Closing an energy window from both sides: the valence electrons of AlAs at 3.50 Å

AlAs, with its nuclei 3.50 Å apart along z. We keep 8 electrons in 8 localized ROHF/def2-TZVP orbitals of the triplet, and freeze the other 38. Filled in the mean field: 1 = s(As), 2 = s(Al), 3 = px(As). Half filled: 4 = σ(Al–As), 5 = py(As). Empty: 6 = px(Al), 7 = py(Al), 8 = σ*(Al–As).

H = Σ h_pq E_pq + ½ Σ (pq|rs)(E_pq E_rs − δ_qr E_ps), where E_pq = a_p†a_q + b_p†b_q, and a and b annihilate up and down electrons. Our bounds are for this finite model, defined by these rounded integrals, with h_pq = h_qp, (pq|rs) = (qp|rs) = (rs|pq) and all others zero. Repulsion integrals under 6 were replaced by their mean field. All energies are in millihartree.
h11 = −2658, h22 = −1753, h33 = −2081, h44 = −2059, h55 = −2130, h66 = −1522, h77 = −1496, h88 = −1726, h12 = −20, h14 = −26, h18 = 116, h24 = −148, h28 = −122, h36 = 154, h48 = 239, h57 = 77
(11|11) = 438, (11|22) = 146, (11|33) = 361, (11|44) = 326, (11|55) = 380, (11|66) = 161, (11|77) = 149, (11|88) = 237, (22|22) = 362, (22|33) = 152, (22|44) = 200, (22|55) = 144, (22|66) = 308, (22|77) = 316, (22|88) = 275, (33|33) = 336, (33|44) = 278, (33|55) = 312, (33|66) = 166, (33|77) = 151, (33|88) = 214, (44|44) = 302, (44|55) = 287, (44|66) = 193, (44|77) = 188, (44|88) = 250, (55|55) = 369, (55|66) = 155, (55|77) = 148, (55|88) = 215, (66|66) = 294, (66|77) = 267, (66|88) = 243, (77|77) = 308, (77|88) = 244, (88|88) = 269
(13|13) = 74, (14|14) = 63, (15|15) = 80, (16|16) = 6, (18|18) = 28, (24|24) = 22, (26|26) = 64, (27|27) = 67, (28|28) = 48, (34|34) = 16, (35|35) = 19, (36|36) = 24, (38|38) = 8, (45|45) = 17, (46|46) = 6, (48|48) = 70, (57|57) = 7, (58|58) = 8, (67|67) = 17, (68|68) = 14, (78|78) = 14
(11|14) = −15, (11|18) = −28, (11|24) = 30, (11|28) = 18, (11|36) = −60, (11|48) = −99, (11|57) = −33, (22|14) = 29, (22|24) = −17, (22|36) = 39, (22|48) = 72, (22|57) = 20, (33|14) = −6, (33|18) = −22, (33|24) = 25, (33|28) = 19, (33|36) = −49, (33|48) = −67, (33|57) = −22, (44|14) = 7, (44|18) = −15, (44|24) = 27, (44|28) = 24, (44|36) = −24, (44|48) = −45, (44|57) = −12, (55|14) = −10, (55|18) = −23, (55|24) = 26, (55|28) = 18, (55|36) = −46, (55|48) = −75, (55|57) = −30, (66|14) = 22, (66|24) = −8, (66|28) = 12, (66|36) = 32, (66|48) = 48, (66|57) = 13, (77|14) = 25, (77|24) = −9, (77|28) = 12, (77|36) = 29, (77|48) = 55, (77|57) = 19, (88|14) = 22, (88|18) = −12, (88|24) = 8, (88|28) = 18, (88|36) = 6, (88|48) = 17
(13|16) = −21, (13|26) = 6, (14|18) = −35, (14|28) = 8, (14|36) = 12, (14|48) = 21, (14|57) = 8, (15|17) = −12, (15|27) = 6, (15|58) = −6, (18|48) = 6, (23|26) = 14, (24|28) = 28, (24|36) = −6, (24|48) = −12, (25|27) = 7, (26|68) = 7, (27|78) = 7, (34|38) = −7, (34|68) = 6, (36|48) = 33, (36|57) = 10, (45|58) = −8, (46|68) = 6, (47|78) = 7, (48|57) = 18

We want a narrow window on the energy E of the lowest triplet. Is the lower bound or the trial state more at fault? The variational 2-RDM (two-electron reduced density matrix) lower bound, or bootstrap, is a semidefinite program. Its unknowns are the one- and two-body moments (expectation values), and it minimizes ⟨H⟩ under conditions that the true state meets. The moments that it finds, the minimizer, need not be those of any state. They can be taken real, and averaged over spin rotations and the changes of orbitals' signs that leave H unchanged. For an open shell, averaging over rotations makes the program smaller but the bound weaker. We start with the sum rules ⟨N⟩ = 8, ⟨E_pq N⟩ = 8⟨E_pq⟩ and ⟨S²⟩ = 2, and with ⟨O†O⟩ ≥ 0 for every O that removes two electrons (the P condition), adds two (Q) or moves one (G). At each step we try further conditions, going on to larger ones, up to a limit, if none gains much. We shortlist them by their results, and from that list keep the cheapest that gains at least half as much as the best. We then try some larger trial states, and take the smallest that would gain more than that condition did. As if full CI were out of reach, we allow at most 1999 coefficients.

For orbital 1, say, α1 = a1†a1, β1 = b1†b1, α1′ = 1 − α1, n1 = E11, m1 = 2 − n1, q1 = n1 − 1, S1 is its spin, and z1, s1 and d1 project on zero, single and double occupation. A configuration lists the number of electrons in each orbital. The upper bound comes from a cheap configuration-interaction (CI) trial state, here CI in the configurations 22121000, 22101002, 20121020, 20121200, 22011101 and 20121002, at −10255.949. Its main configurations, with their weights rounded down, are 22121000 93.3%, 22101002 2.8%, 20121020 1.5%, 20121200 1.3%, 22011101 0.52%, 20121002 0.35%. We start from the minimizer's likeliest configuration, and add others, now and later, in order of their gains in perturbation theory. Numbers are computed in floating point unless they are called proved. Proved bounds are rounded outwards. Unproved energies and gains can be off by 1 in their last digit, as we round them so that they add up. Working uses the printed numbers, an expectation value given without working uses the unrounded moments, and a 0 may be a small number rounded.

Step 1. P, Q and G give −10289.941, which leaves a gap of 33.992. We show a few of the moments, rounded, in units of 10⁻⁴. We mostly pick ones that differ a lot from the trial state's, or that a test below depends on.
moment | meaning | trial state | minimizer
q3 | excess electrons in px(As) | −53 | 1001
q4 | excess electrons in σ(Al–As) | 9378 | 5570
s4 | σ(Al–As) singly occupied | 53 | 3386
z2 | s(Al) empty | 323 | 763
S2·S6 | spin correlation of s(Al) and px(Al) | 0 | 137
E63 | an electron from px(As) to px(Al) | 0 | 321
E84 | an electron from σ(Al–As) to σ*(Al–As) | 0 | −643
Against the trial state, the minimizer changes the terms of H that move no electrons by +57.64. Among the others, it saves most on moving an electron from σ(Al–As) to σ*(Al–As) (−22.38), then an electron from px(As) to px(Al) (−17.80), then two electrons from px(As) and σ(Al–As) to px(Al) and σ*(Al–As) (−9.77).

Erdahl's T1 condition is ⟨O†O + OO†⟩ ≥ 0 for any sum O of products of three annihilators. The three-body terms cancel. T2 is like T1, but for products of a creator followed by two annihilators. The negative eigenvalues of the whole T1 matrix, over spin orbitals, add up to −13985 in those units, with most weight on products of the orbitals 336 (6%), 356 (5%), 268 (5%) and 278 (5%). Those of T2 add up to −54875, led by 8†48 (3%), 2†27 (2%), 2†25 (2%) and 7†57 (2%).

To find the numbered tests, we scan thousands of simple inequalities at the minimizer, and pick a few that it breaks, favouring short ones with a large estimated gain.

(1) W = S2·S5 − 3 S2·S6 vanishes unless s(Al) has an unpaired electron. If only orbital 5 has one too, W ≥ −¾, and if only 6 has, W ≥ −¾. If both have, W is −½ in the quartet and ½ ± ½√13 in the doublets. So, rounding down, W ≥ −(11/8) s2.
⟨(11/8) s2 + S2·S5 − 3 S2·S6⟩ = (11/8)(147) + (−229) − 3(137) ≈ −438, which is impossible. The trial state gives 0.

(2) An odd number of electrons in px(Al) leaves a net spin. With Y = 2 q3 + n6 − 1 and T = 2 S2 − S6, Y + 2Tz is odd, so its square is at least 1, and averaging over rotations gives 3Y² + 4T² ≥ 3.
⟨Y²⟩ = ⟨5 − 4 q3 − n6 − 4 s3 + 2 d6 + 4 q3n6⟩ = 50000 − 4(1001) − 1662 − 4(8816) + 2(440) + 4(−812) = 6702
⟨T²⟩ = ⟨3 s2 + ¾ s6 − 4 S2·S6⟩ = 3(147) + ¾(783) − 4(137) ≈ 480
⟨3Y² + 4T² − 3⟩ = 3(6702) + 4(480) − 30000 = −7974, which is impossible. The trial state gives 634.

Braces limit O to some orbitals. Three sets in braces give the orbitals for each of O's three factors. Doublet or quartet limits O to that spin. We can ask that a few orbitals have a positive reduced density matrix, with only the electron numbers and spins that the other orbitals can complete. Its higher moments are new unknowns, shared with any other condition on those orbitals.
A condition's cost is its number of Lagrange multipliers: one for an equation or inequality, and r(r + 1)/2 for each spin block with r rows, which makes 6304 for P, Q and G. Its least eigenvalue is that of its matrix at the current minimizer, in the moments' units, with a row for each distinct product of operators. Its gain is the rise in the bound when we add it and solve again. A density matrix has a row for each allowed state. Higher moments are chosen to make the least eigenvalue as large as possible, even where kept conditions share them.
To search for good orbitals for a type of condition, we estimate the gains of many choices, solve with up to three of the most promising, and list the best. Other candidates may just take the orbitals of a numbered test. In all we solve with 10 conditions, and list 7.
condition | cost | least eigenvalue | gain
(1) alone | 1 | – | 0.409
(2) alone | 1 | – | 0.419
density matrices of {2,4,8}, {2,5,7} and {2,6,7} | 315 | −20 | 4.547
(2) for every choice of orbitals | 336 | – | 0.665
doublet T2 on {2,8}†{2,4,8}{4,6,8} | 406 | −205 | 1.544
T2 on {2,4,8} | 423 | −228 | 1.092
quartet T1 on {1,2,3,4,5,7,8} | 630 | −148 | 0.262
We keep the density matrices of {2,4,8}, {2,5,7} and {2,6,7}, and the gap falls to 29.445.

We can also lower the upper bound. The trial state has 8 coefficients, one for each spin-adapted configuration, and we try some with more.
trial state | coefficients | fall in energy
the same CI with 22111001 and 22001102 added | 12 | 4.305
the same CI with 22111001, 22001102, 22021100 and 22110011 added | 16 | 6.265
CISD (up to two electrons moved from 22121000) | 352 | 7.443
CISDT (up to three electrons moved from 22121000) | 1172 | 10.257
We move to the same CI with 22111001, 22001102, 22021100 and 22110011 added, at −10262.214, and the gap falls to 23.180.

Step 2.
moment | meaning | trial state | minimizer
q3 | excess electrons in px(As) | −156 | 921
q4 | excess electrons in σ(Al–As) | 8952 | 5689
s4 | σ(Al–As) singly occupied | 295 | 3131
z1 | s(As) empty | 0 | 45
E84 | an electron from σ(Al–As) to σ*(Al–As) | 415 | −694

The negative eigenvalues of T1 add up to −9153, led by 336 (8%), 267 (5%), 356 (5%) and 268 (5%). Those of T2 add up to −32192, led by 8†48 (3%), 6†36 (2%), 8†38 (2%) and 2†25 (2%).

(3) An orbital that is empty or doubly occupied acts as a spin ½ (Anderson's pseudospin), which adding a pair flips. W = ¼[(n2 − 1)(n3 − 1) + (E23² + E32²)] is a product of the pseudospins of s(Al) and px(As). It is ¼ or −¾ if neither is singly occupied, and otherwise 0. So W ≤ ¼(1 − s3).
⟨¼(1 − s3) − W⟩ = ⟨¼ − ¼ q3 − ¼ s3 + ¼ m2q3 − ½ E32²⟩ = 2500 − ¼(921) − ¼(8901) + ¼(−359) − ½(96) ≈ −93, which is impossible. The trial state gives 78. Mixing in 93/171 ≈ 54% of the trial state would repair it, so alone it can close at most that much of the gap.

(4) The spin of px(As) can couple to s(As) only while that holds one electron, and S1·S3 is −¾ in a singlet and ¼ in a triplet. So S1·S3 ≤ ¼ s1.
⟨¼ s1 − S1·S3⟩ = ¼(10) − 13 = −10.5, which is impossible. The trial state gives 0.

We solve with 10 conditions, and list 8.
condition | cost | least eigenvalue | gain
(3) alone | 1 | – | 0.092
(3) for every choice of orbitals | 56 | – | 0.092
(4) for every choice of orbitals | 56 | – | 0.062
density matrices of {2,3,6}, {3,4,8} and {4,5,8} | 315 | −23 | 1.944
doublet T2 on {2,8}†{2,4,8}{4,6,8} | 406 | −26 | 0.054
T2 on {2,3,6} | 423 | −161 | 0.366
T1 on {3,5}{4,5,6,8}{3,4,6,7,8} | 1264 | −422 | 2.829
quartet T1 | 1596 | −103 | 0.260
The last addition has cut the gain of doublet T2 on {2,8}†{2,4,8}{4,6,8} from 1.544 to 0.054. We keep the density matrices of {2,3,6}, {3,4,8} and {4,5,8}, and the gap falls to 21.236.

trial state | coefficients | fall in energy
CI with a fixed number of electrons in each group of orbitals (3 in {1,3}, 2 in {2,6}, 2 in {4,8}, 1 in {5,7}) | 100 | −14.295
CI with at most two singly occupied orbitals | 560 | −1.984
CISDT (up to three electrons moved from 22121000) | 1172 | 3.992
CI with at most four singly occupied orbitals | 1820 | 5.589
We move to CISDT (up to three electrons moved from 22121000), at −10266.206, and the gap falls to 17.244.

Step 3.
moment | meaning | trial state | minimizer
q4 | excess electrons in σ(Al–As) | 8777 | 5567
s4 | σ(Al–As) singly occupied | 439 | 3314
z1 | s(As) empty | 5 | 49
S5·S7 | spin correlation of py(As) and py(Al) | 0 | −654
E84 | an electron from σ(Al–As) to σ*(Al–As) | 483 | −808
Against the trial state, the minimizer changes the terms of H that move no electrons by +39.04. Among the others, it saves most on moving an electron from σ(Al–As) to σ*(Al–As) (−12.96), then an electron from px(As) to px(Al) (−9.74), then two electrons from px(As) and σ(Al–As) to px(Al) and σ*(Al–As) (−6.89).

The negative eigenvalues of T1 add up to −9029, led by 267 (6%), 356 (5%), 346 (5%) and 336 (5%). Those of T2 add up to −29859, led by 7†57 (3%), 7†47 (2%), 2†25 (2%) and 2†27 (2%).

(5) The spin of py(Al) can't pair fully with σ(Al–As) and py(As) at once. They have spin j ≤ 1, and its product with a spin ½ is at least −(j + 1)/2. So S7·(S4 + S5) ≥ −s7.
⟨s7 + S4·S7 + S5·S7⟩ = 917 + (−564) + (−654) = −301, which is impossible. The trial state gives 35.

(6) The spin of σ*(Al–As) can couple to s(As) only while that holds one electron. So S1·S8 ≥ −¾ s1.
⟨¾ s1 + S1·S8⟩ = ¾(11) + (−17) = −8.75, which is impossible. The trial state gives 11.3. So alone it can close at most 8.75/20.05 ≈ 44% of the gap.

We solve with 11 conditions, and list 8.
condition | cost | least eigenvalue | gain
(6) alone | 1 | – | 0.024
(5) alone | 1 | – | 0.134
(6) for every choice of orbitals | 56 | – | 0.024
T1 on {3,4,5,8}{3,4,5,8}{4,5,6,8} | 721 | −364 | 1.689
T1 on {3,5}{4,5,6,8}{3,4,6,7,8} | 1264 | −332 | 2.191
quartet T2 on {2,4,5,7,8} | 1275 | −212 | 0.788
quartet T1 | 1596 | −92 | 0.442
T2 on {2,4,5,7} | 2380 | −212 | 0.929
We keep T1 on {3,4,5,8}{3,4,5,8}{4,5,6,8}, and the gap falls to 15.555.

trial state | coefficients | fall in energy
the same CI with 20101202, 20101022 and 20011121 added | 1177 | 1.359
the same CI with 20101202, 20101022, 20011121, 20110211, 20201102, 22000112, 00121202 and 00121022 added | 1184 | 1.460
CI with at most four singly occupied orbitals | 1820 | 1.597
The condition gained more, so the trial state stays.

Step 4.
moment | meaning | trial state | minimizer
q4 | excess electrons in σ(Al–As) | 8777 | 6092
s4 | σ(Al–As) singly occupied | 439 | 2903
m2n7 | holes in s(Al) times electrons in py(Al) | 621 | 1315
m2n8 | holes in s(Al) times electrons in σ*(Al–As) | 156 | 1216
E84 | an electron from σ(Al–As) to σ*(Al–As) | 483 | −585

The negative eigenvalues of T1 add up to −6189, led by 267 (7%), 278 (6%), 557 (5%) and 357 (5%). Those of T2 add up to −22634, led by 7†57 (3%), 7†47 (3%), 2†27 (3%) and 2†25 (3%).

(7) An odd number of electrons in s(Al), px(Al), py(Al) and σ*(Al–As) leaves a net spin. With Y = m2 − n6 − n7 − n8 + 1 and T = S2 + S6 − S7 + S8, Y + 2Tz is odd, so 3Y² + 4T² ≥ 3.
⟨Y²⟩ = ⟨1 + 3 m2 − n6 − n7 − n8 + 2 z2 + 2 d6 + 2 d7 + 2 d8 − 2 m2n6 − 2 m2n7 − 2 m2n8 + 2 n6n7 + 2 n6n8 + 2 n7n8⟩ = 10000 + 3(1259) − 1128 − 1322 − 1574 + 2(580) + 2(299) + 2(294) + 2(456) − 2(1298) − 2(1315) − 2(1216) + 2(508) + 2(301) + 2(478) = 7927
⟨T²⟩ = ⟨¾ s2 + ¾ s6 + ¾ s7 + ¾ s8 + 2 S2·S6 − 2 S2·S7 + 2 S2·S8 − 2 S6·S7 + 2 S6·S8 − 2 S7·S8⟩ = ¾(98) + ¾(531) + ¾(735) + ¾(662) + 2(20) − 2(23) + 2(−6) − 2(100) + 2(−4) − 2(0) = 1293.5
⟨3Y² + 4T² − 3⟩ = 3(7927) + 4(1293.5) − 30000 = −1045, which is impossible. The trial state gives 894. So alone it can close at most 1045/1939 ≈ 54% of the gap.

We solve with 10 conditions, and list 7.
condition | cost | least eigenvalue | gain
(7) alone | 1 | – | 0.064
quartet T1 on {1,2,3,4,6,7,8} | 630 | −35 | 0.082
T1 on {5,7}{3,5,7}{2,3,4,6,7,8} | 911 | −222 | 0.648
density matrix of {2,6,7,8} | 943 | −2.9 | 2.054
T1 on {3,5}{4,5,6,8}{3,4,6,7,8} | 1264 | −232 | 0.634
density matrices of {2,4,5,7} and {3,5,6,7} | 1886 | −7.6 | 2.546
T2 on {2,4,5,7} | 2380 | −210 | 0.696
We keep the density matrix of {2,6,7,8}, and the gap falls to 13.501.

trial state | coefficients | fall in energy
the same CI with 20101202, 20101022 and 20011121 added | 1177 | 1.359
the same CI with 20101202, 20101022, 20011121, 20110211, 20201102, 22000112, 00121202 and 00121022 added | 1184 | 1.460
CI with at most four singly occupied orbitals | 1820 | 1.597
The condition gained more, so the trial state stays.

Step 5.
moment | meaning | trial state | minimizer
q4 | excess electrons in σ(Al–As) | 8777 | 5948
s4 | σ(Al–As) singly occupied | 439 | 2934
z1 | s(As) empty | 5 | 50
E84 | an electron from σ(Al–As) to σ*(Al–As) | 483 | −622
E41E84 | electrons from s(As) to σ(Al–As) and from σ(Al–As) to σ*(Al–As) | −138 | −460
Against the trial state, the minimizer changes the terms of H that move no electrons by +34.68. Among the others, it saves most on moving an electron from σ(Al–As) to σ*(Al–As) (−12.43), then an electron from px(As) to px(Al) (−8.85), then two electrons from px(As) and σ(Al–As) to px(Al) and σ*(Al–As) (−5.54).

The negative eigenvalues of T1 add up to −5526, led by 267 (8%), 557 (6%), 356 (5%) and 237 (5%). Those of T2 add up to −16808, led by 2†25 (4%), 7†57 (3%), 2†24 (3%) and 5†27 (3%).

(8) This tests the amplitude for moving an electron from s(As) to σ*(Al–As) with the T2 operators u = b1†a1a8, v = b1†a1a4 and w = b4†a1a4, writing (u,v) for ⟨u†v + vu†⟩.
(u,u) = ⟨α1β1′α8 + α1′β1α8′⟩ = ⟨½ m1 − z1 + ⅔ S1·S8⟩ = ½(114) − 50 + ⅔(−15) = −3, which is already impossible
(v,v) = ⟨α1β1′α4 + α1′β1α4′⟩ = ⟨½ m1 − z1 + ⅔ S1·S4⟩ = ½(114) − 50 + ⅔(−9) = 1
(w,w) = ⟨α1α4β4′ + α1′α4′β4⟩ = ⟨½ s4 + ⅔ S1·S4⟩ = ½(2934) + ⅔(−9) = 1461
(u,v) = ⟨−a8†a4α1′ + a8†a4β1′⟩ = ⟨⅙ E84m1 − ⅓ E81E14⟩ = ⅙(−12) − ⅓(16) ≈ −7.3
(u,w) = ⟨−a8†b4†b1a4⟩ = ⟨−⅙ E81 − ⅙ E81q4 − ⅓ E41E84⟩ = −⅙(87) − ⅙(345) − ⅓(−460) ≈ 81
(v,w) = ⟨b4†b1α1′ − b4†b1α4⟩ = ⟨−½ E41n4 + ½ E41m1⟩ = −½(−159) + ½(−10) = 74.5
For O = 11u + 9v − w, (O,O) = 121(−3) + 81(1) + 1461 + 198(−7.3) − 22(81) − 18(74.5) ≈ −3389, which is impossible. The trial state gives 903. So alone it can close at most 3389/4292 ≈ 79% of the gap.

We solve with 10 conditions, and list 7.
condition | cost | least eigenvalue | gain
(8) alone | 1 | – | 0.197
(8) for every choice of orbitals | 336 | – | 0.197
density matrices of {1,3,8}, {1,4,8}, {1,5,8} and {2,4,5} | 420 | −8.5 | 0.909
quartet T1 on {1,2,3,4,6,7,8} | 630 | −30 | 0.139
density matrices of {2,4,5,7} and {3,5,6,7} | 1886 | −7.2 | 1.798
quartet T2 on {1,2,3,4,5,8} | 4095 | −40 | 0.739
T1 on {2,3,4,5}{3,5,7,8}{4,6,7,8} | 4098 | −248 | 1.191
We keep the density matrices of {1,3,8}, {1,4,8}, {1,5,8} and {2,4,5}, and the gap falls to 12.592.

trial state | coefficients | fall in energy
the same CI with 20101202, 20101022 and 20011121 added | 1177 | 1.359
the same CI with 20101202, 20101022, 20011121, 20110211, 20201102, 22000112, 00121202 and 00121022 added | 1184 | 1.460
CI with at most four singly occupied orbitals | 1820 | 1.597
We move to the same CI with 20101202, 20101022 and 20011121 added, at −10267.565, and the gap falls to 11.233.

We stop here, at our limit of five steps.

T2′ extends T2 by letting each of its two squares add its own single annihilators, on any of the same orbitals, to O.
These five additions cost 2714. Leaving out each addition in turn would lose 2.855, 1.431, 1.547, 2.078 and 0.909. For comparison, with the last trial state, P, Q and G would leave 13.968 with all of T1 at a cost of 15792, or 3.562 with all of T2′ at a cost of 164856.

For the member of the multiplet with Sz = S, which S₊ annihilates, instead of the average over rotations, P, Q and G alone would cost 18200 and leave an energy gap of 13.614.

For the conditions that we kept, the Lagrange multipliers write H as a constant plus terms with nonnegative expectation values (a sum-of-squares certificate, too long to print). Rounding them and the trial state, checking in exact arithmetic and rounding the result outwards proves −10278.799 ≤ E ≤ −10267.564.
Evaluating the certificate in the trial state shows where the remaining gap is, rounded so as to add up: 1.224 in P, 1.482 in Q, 5.462 in G, 0.566 in the density matrices of {2,4,8}, {2,5,7} and {2,6,7}, 0.684 in the density matrices of {2,3,6}, {3,4,8} and {4,5,8}, 0.740 in T1 on {3,4,5,8}{3,4,5,8}{4,5,6,8}, 0.843 in the density matrix of {2,6,7,8} and 0.232 in the density matrices of {1,3,8}, {1,4,8}, {1,5,8} and {2,4,5}. Full CI, which is affordable here, gives −10267.814, so 0.249 of the gap is the trial state's own error.